A Landau-level droplet of twelve bosons at L = 10 with contact repulsion: bounds from pair numbers

Twelve bosons in the plane are restricted to one Landau level, with orbitals of angular momentum 0, 1, 2, … and total angular momentum L = 10, which leaves 42 states. A pair of relative angular momentum m (even) has the energy V_m = 1 at m = 0 and 0 beyond. Bound the least interaction energy E.

After allowing for any numerical error, bounds are rounded outwards (lower ones down, upper ones up).

The energy is Σ V_m n_m, where n_m ≥ 0 is the mean number of pairs with that m, so conditions on the n_m bound it from below. The m of the 66 pairs sum to 12/2 times the part of L that isn't in the centre of mass, so Σ m n_m ≤ 12·10/2 = 60, a mean m ≤ 10/11. The optimum, on the convex hull of V_m, is n₀ = 36 and n₂ = 30, with V₀ = 1 and V₂ = 0, so E ≥ 36·1 + 30·0 → 36.00.

The guiding-centre structure factor at wave number √x is a mean square. Averaged over directions, that says S(x) = 6 exp(x/2) + Σ n_m L_m(x) ≥ 0, with Laguerre's L_m. That optimum satisfies this at all 19 points tried, so nothing is gained.

From above, the best single configuration, in the orbitals 0⁷ 2⁵ (exponents are occupations), has n₀, n₂, …, n₁₀ ≈ 42.25, 20.00, 3.75, 0, 0, 0 and, from all its unrounded n_m, E ≤ 42.25. Diagonalization gives 36.00, 30.00, 0, 0, 0, 0 and E ≤ 36.01. So the pair bound is already sharp, to within 10⁻⁶ before rounding.

For L = 7 to 12, the best of these methods, rerun at each L, put E in [45.00, 45.01], [42.00, 42.01], [39.00, 39.01], [36.00, 36.01], [33.00, 33.01], [30.00, 30.01]. So it falls strictly on reaching L = 8, 9, 10, 11 and 12, where the lowest state can't be a centre-of-mass excitation.